Thermal correlation of the spin-½ transverse-field Ising antiferromagnet on the star (3.12.12) lattice at T = 4

The infinite star (3.12.12) lattice has sites A to F in each cell (x,y). The bonds are A–B, A–C, A–F(0,−1), B–C, B–E(−1,0), C–D, D–E, D–F, E–F and their translates, where a bare letter means cell 0. Each site has Pauli matrices X, Y, Z, and H is the sum of XᵢXⱼ over bonds and −(1/2) Zᵢ over sites. Bound ⟨X₁X₂⟩, where spin 1 is on A and spin 2 is on B, in any equilibrium state at temperature T = 4 that has all of H's symmetries.

Bounds are rounded outwards (lower ones down, upper ones up), unless marked "about". Gaps come from the printed numbers.

In equilibrium no local operator a can lower the free energy, which gives the energy–entropy balance ⟨a†[H,a]⟩/T ≥ ⟨a†a⟩ ln(⟨a†a⟩/⟨aa†⟩). The right side is convex, and so at least its tangent (1 + t)⟨a†a⟩ − c⟨aa†⟩ whenever c ≥ eᵗ.

Number the nearby sites 3 = C, 4 = F(0,−1), 5 = E(−1,0). Then [H, X₁] = −iY₁ and [H, Z₁] = −2iY₁X₂ − 2iY₁X₃ − 2iY₁X₄, and so on. Symmetry, with complex conjugation, reduces the averages needed below to m₁ = ⟨X₁X₂⟩, m₂ = ⟨Z₁⟩, m₃ = ⟨Y₁Y₂⟩, m₄ = ⟨X₁X₄⟩, m₅ = ⟨X₁X₂Z₃⟩, m₆ = ⟨Z₁X₂X₄⟩ and m₇ = ⟨X₂X₄⟩. Each inequality is scaled to whole numbers.

For a lower bound:
The positive operator (1 + X₂X₃)(1 + X₁X₃) gives 1 + 3m₁ ≥ 0.
So m₁ ≥ −1/3.

For an upper bound:
a = X₂ − iY₂ − X₁Z₂ has ⟨a†a⟩ = 3 + 2m₁ + 2m₂, ⟨aa†⟩ = 3 − 2m₁ − 2m₂ and ⟨a†[H,a]⟩ = −2 − 11m₁ + m₂ + m₃ − 4m₄ − 2m₅ − 2m₆ − 4m₇, and with t = 1/8, c = 17/15 gives −57 − 872m₁ − 512m₂ + 30m₃ − 120m₄ − 60m₅ − 60m₆ − 120m₇ ≥ 0.
a = X₂ + iY₂ + X₁Z₂ has ⟨a†a⟩ = 3 + 2m₁ − 2m₂, ⟨aa†⟩ = 3 − 2m₁ + 2m₂ and ⟨a†[H,a]⟩ = −6 − 13m₁ + 5m₂ − m₃ − 4m₄ + 2m₅ + 2m₆ − 4m₇, and with t = −1/8, c = 23/26 gives −153 − 704m₁ + 496m₂ − 26m₃ − 104m₄ + 52m₅ + 52m₆ − 104m₇ ≥ 0.
The positive operator (1 + X₂X₄)(1 + X₁X₄) gives 1 + m₁ + m₄ + m₇ ≥ 0.
Added with weights 12, 13, 2776, these make 103 − 16840m₁ + 304m₂ + 22m₃ − 16m₄ − 44m₅ − 44m₆ − 16m₇ ≥ 0. As no m exceeds 1 in size, m₁ ≤ 549/16840, about 0.033.

Imposing this for every a on k connected sites, at 12 equally spaced t up to ±1.1, with stationarity and positive density matrices on k + 1 sites, is a semidefinite program. Gaps are relative to the size of the last interval's midpoint, −0.182.
k | shapes of k sites | unknown averages | m₁ ≥ | m₁ ≤ | gap | time
1 | 1 | 7 | −0.999 | 0.499 | 823% | 0.09 s
2 | 2 | 20 | −0.328 | −0.092 | 130% | 0.3 s
3 | 2 | 115 | −0.225 | −0.139 | 47% | 2 s

At k = 3, the range is [−0.334, 0.976] without the balance inequalities, [−0.328, −0.137] with only the negative t, [−0.225, −0.116] with only the positive t, and [−0.233, −0.136] with four t up to ±0.9. Leaving out stationarity gives [−0.226, −0.136]. At other temperatures, with the t spaced to suit, it is [−0.062, −0.054] at T = 16, [−0.121, −0.093] at T = 8, [−0.321, −0.176] at T = 2 and [−0.329, −0.221] at T = 1.